Blume–Capel model on the fcc lattice, with J₁, J₂, J₄, h and D

The infinite fcc lattice consists of the integer points (x, y, z) with x + y + z even, with metric R² = x² + y² + z². Each site has a spin S = 0 or ±1, and H = Σ J SᵢSⱼ + Σ D Sᵢ² − Σ h Sᵢ, counting each pair once, with couplings labelled by symmetry class.

class | R² | example | pairs per site
1 | 2 | (0,0,0) to (1,1,0) | 6
2 | 4 | (0,0,0) to (2,0,0) | 3
4 | 8 | (0,0,0) to (2,2,0) | 6

Bound the ground-state energy per site, E₀, for (J₁, J₂, J₄, h, D) = (4, −3, −2, 22, −3), (10, 4, 6, 93, 48) and (3, 1, 3, 26, 8).

With spatial averages M = ⟨S⟩, Q = ⟨S²⟩ and C = ⟨SᵢSⱼ⟩, the energy per site is E = 6J₁C₁ + 3J₂C₂ + 6J₄C₄ − hM + DQ. An inequality that holds in every state of a small cluster can be averaged over all the cluster's symmetry images. That makes it a linear constraint on these moments in any configuration, periodic or not. Below, a, b, c, … are the values on a cluster's sites, in order, and brackets give the classes of their pairs. Each step adds a constraint that the last optimum violates, and minimizes E again. The steps were picked from a wider search, with the final certificate known.

For (4, −3, −2, 22, −3), E = −22M − 3Q + 24C₁ − 9C₂ − 12C₄. Term by term, E ≥ −70 at the moments (M, Q, C₁, C₂, C₄) = (1, 1, −1, 1, 1).
On the pair a (0,0,0), b (1,1,0) [in class 1], the integer N = a+b has ⟨N⟩ = 2M and ⟨N²⟩ = 2Q + 2C₁, so N(N−1) ≥ 0 gives L₁ = −M + Q + C₁ ≥ 0. It was −1 at the last optimum; now linear programming gives E ≥ −48 at (0, 1, −1, 1, 1).
On the equilateral triangle a (0,0,0), b (1,1,0), c (1,0,1) [all pairs in class 1], (a+b+c)(a+b+c−1) ≥ 0 gives L₂ = −M + Q + 2C₁ ≥ 0. It was −1; now E ≥ −46 at (1, 1, 0, 1, 1).
On the sites of L₁, −a − b + ab ≥ −1 in all 3² states, so L₃ = 1 − 2M + C₁ ≥ 0. It was −1; now E ≥ −118/3 at (1/3, 1, −1/3, 1, 1).
On the regular tetrahedron a (0,0,0), b (1,1,0), c (1,0,1), d (0,1,1) [all pairs in class 1], N = a+b+c+d has ⟨N⟩ = 4M and ⟨N²⟩ = 4Q + 12C₁, so (N−1)(N−2) ≥ 0 gives L₄ = 1 − 6M + 2Q + 6C₁ ≥ 0. It was −1; now E ≥ −36 at (0, 1, −1/2, 1, 1).
On the sites of L₂, ab + ac + bc ≥ −1 in all 3³ states, so L₅ = 1 + 3C₁ ≥ 0. It was −1/2; now E ≥ −107/3 at (1/6, 1, −1/3, 1, 1).
On the sites of L₄, N = a+b+c+d has ⟨N⟩ = 4M and ⟨N²⟩ = 4Q + 12C₁, so N(N−1) ≥ 0 gives L₆ = −M + Q + 3C₁ ≥ 0. It was −1/6; now E ≥ −71/2 at (1/4, 1, −1/4, 1, 1).
On the regular tetrahedron a (0,0,0), b (1,1,0), c (1,0,1), d (0,1,1), add these lines, whose means follow the arrows:
  −(a + b + c + d) → −4M
  ab + ac + ad + bc + bd + cd → 6C₁
Over 3⁴ states the least sum is −2, so L₇ = 1 − 2M + 3C₁ ≥ 0. It was −1/4; now E ≥ −35 at (1/2, 1, 0, 1, 1).
The certificate is E + 35 = (9/2)L₃ + (13/2)L₇ + 3(1 − Q) + 9(1 − C₂) + 12(1 − C₄), in which no term is negative. From above, a search of periodic cells suggests S = −1 at (0,0,0); otherwise S = +1, with periods (2,0,0), (0,2,0), (0,0,2) (4-site cell). Per cell SᵢSⱼ sums to 0 over 24, 12 over 12 and 24 over 24 pairs, which matches the optimum, so E₀ = −35.
Relative to the ordering energy (a uniformly random configuration’s energy minus this one’s), −2 + 35 = 33, the gap went 106%, 39%, 33%, 13%, 3.0%, 2.0%, 1.5%, 0, and dropping one constraint reopens it to 1.5% (L₇). Dropping just L₃ costs nothing. For general couplings the multipliers are (3h − 12J₁)/4 on L₃, (12J₁ − h)/4 on L₇, −D on (1 − Q), −3J₂ on (1 − C₂) and −6J₄ on (1 − C₄). Varying h alone, the proof holds for 16 ≤ h ≤ 48. Below 16 the structure is beaten by S = −1 where y ≡ 0 mod 2; otherwise S = +1 (2-site cell), with moments (0, 1, −1/3, 1, 1). Above 48 it is beaten by S = +1 everywhere, with moments (1, 1, 1, 1, 1).

For (10, 4, 6, 93, 48), E = −93M + 48Q + 60C₁ + 12C₂ + 36C₄. With L₁ to L₇, E ≥ −81 at (1, 0, 1, −1, −1).
On (0,0,0), (a)(a−1) ≥ 0 gives L₈ = −M + Q ≥ 0. It was −1; now E ≥ −489/8 at (5/8, 5/8, 1/4, −1, −1).
On (0,0,0), (2,2,0) [in class 4], (a+b)(a+b−1) ≥ 0 gives L₉ = −M + Q + C₄ ≥ 0. It was −1; now E ≥ −57/2 at (1/2, 1, 0, −1, −1/2).
On the regular tetrahedron a (0,0,0), b (2,2,0), c (2,0,2), d (0,2,2) [all pairs in class 4], N = a+b+c+d has ⟨N⟩ = 4M and ⟨N²⟩ = 4Q + 12C₄, so (N−1)(N−2) ≥ 0 gives L₁₀ = 1 − 6M + 2Q + 6C₄ ≥ 0. It was −3; now E ≥ −93/4 at (1/4, 1/4, 0, −1, 0).
On the regular octahedron a (1,0,−1), b (1,−1,0), c (0,0,0), d (2,0,0), e (1,1,0), f (1,0,1) [ab, ac, ad, ae, bc, bd, bf, ce, cf, de, df, ef in class 1; af, be, cd in 2], N = a+b+c+d+e+f has ⟨N⟩ = 6M and ⟨N²⟩ = 6Q + 24C₁ + 6C₂, so (N−1)(N−2) ≥ 0 gives L₁₁ = 1 − 9M + 3Q + 12C₁ + 3C₂ ≥ 0. It was −7/2; now E ≥ −37/4 at (1/4, 1/4, 0, 1/6, 0).
On the tetrahedron a (0,0,0), b (2,0,0), c (0,2,0), d (0,0,2) [ab, ac, ad in 2; bc, bd, cd in 4], N = b+c+d−a has ⟨N⟩ = 2M and ⟨N²⟩ = 4Q − 6C₂ + 6C₄, so N(N−1) ≥ 0 gives L₁₂ = −M + 2Q − 3C₂ + 3C₄ ≥ 0. It was −1/4; now E ≥ −9 at (1/4, 1/4, 1/48, 1/12, 0).
The certificate is E + 9 = 14L₈ + 9L₉ + 4L₁₀ + 5L₁₁ + L₁₂. Take S = +1 where 2y − z ≡ 0, 3 mod 8; otherwise S = 0 (8-site cell). Per cell SᵢSⱼ sums to 1 over 48, 2 over 24 and 0 over 48 pairs, which matches the optimum, so E₀ = −9.
Relative to the ordering energy, 32 + 9 = 41, the gap went 176%, 127%, 48%, 35%, 0.61%, 0, and dropping one constraint reopens it to 12% (L₈), 2.4% (L₉), 13% (L₁₀), 35% (L₁₁) or 0.61% (L₁₂). The simpler choice of S = +1 where x − z ≡ 0 mod 3; otherwise S = 0 (3-site cell) has moments (1/3, 1/3, 1/18, 1/9, 1/18), so the certificate's nonzero terms are L₉ = 1/18 and L₁₂ = 1/6, and it lies 9·(1/18) + 1/6 = 2/3 above the lower bound.

For (3, 1, 3, 26, 8), E = −26M + 8Q + 18C₁ + 3C₂ + 18C₄. With L₁ to L₁₂, E ≥ −22/3 at (−1/3, 1, −1/3, −1, −5/6).
On the sites of L₁₀, N = a+b+c+d has ⟨N⟩ = 4M and ⟨N²⟩ = 4Q + 12C₄, so N(N−1) ≥ 0 gives L₁₃ = −M + Q + 3C₄ ≥ 0. It was −7/6; now E ≥ −23/4 at (1/4, 1, −1/6, 1/12, −1/4).
On the regular tetrahedron a (0,0,0), b (2,2,0), c (2,0,2), d (0,2,2), add:
  −(a + b + c + d) → −4M
  ab + ac + ad + bc + bd + cd → 6C₄
Over 3⁴ states the least sum is −2, so L₁₄ = 1 − 2M + 3C₄ ≥ 0. It was −1/4; now E ≥ −43/8 at (1/4, 3/4, −7/48, 1/4, −1/6).
The certificate is E + 43/8 = (7/8)L₁₀ + (3/2)L₁₁ + (1/2)L₁₂ + (3/4)L₁₃ + 3L₁₄. Take S = −1 where 2y − z ≡ 0, 3 mod 8; S = 0 for 4, 7; otherwise S = +1 (8-site cell). Per cell SᵢSⱼ sums to −7 over 48, 6 over 24 and −8 over 48 pairs, which matches the optimum, so E₀ = −43/8.
Relative to the ordering energy, 16/3 + 43/8 = 257/24, the gap went 18%, 3.5%, 0, and dropping one constraint reopens it to 5.8% (L₁₀), 39% (L₁₁), 1.2% (L₁₂), 1.2% (L₁₃) or 3.5% (L₁₄). As Q = 3/4 + (1/4)L₁₀ + (1/2)L₁₃ − L₁₄, any configuration within ε of E₀ has 3/4 − (1/3)ε ≤ Q ≤ 3/4 + (2/3)ε.

The searches whose results were kept took 1 s.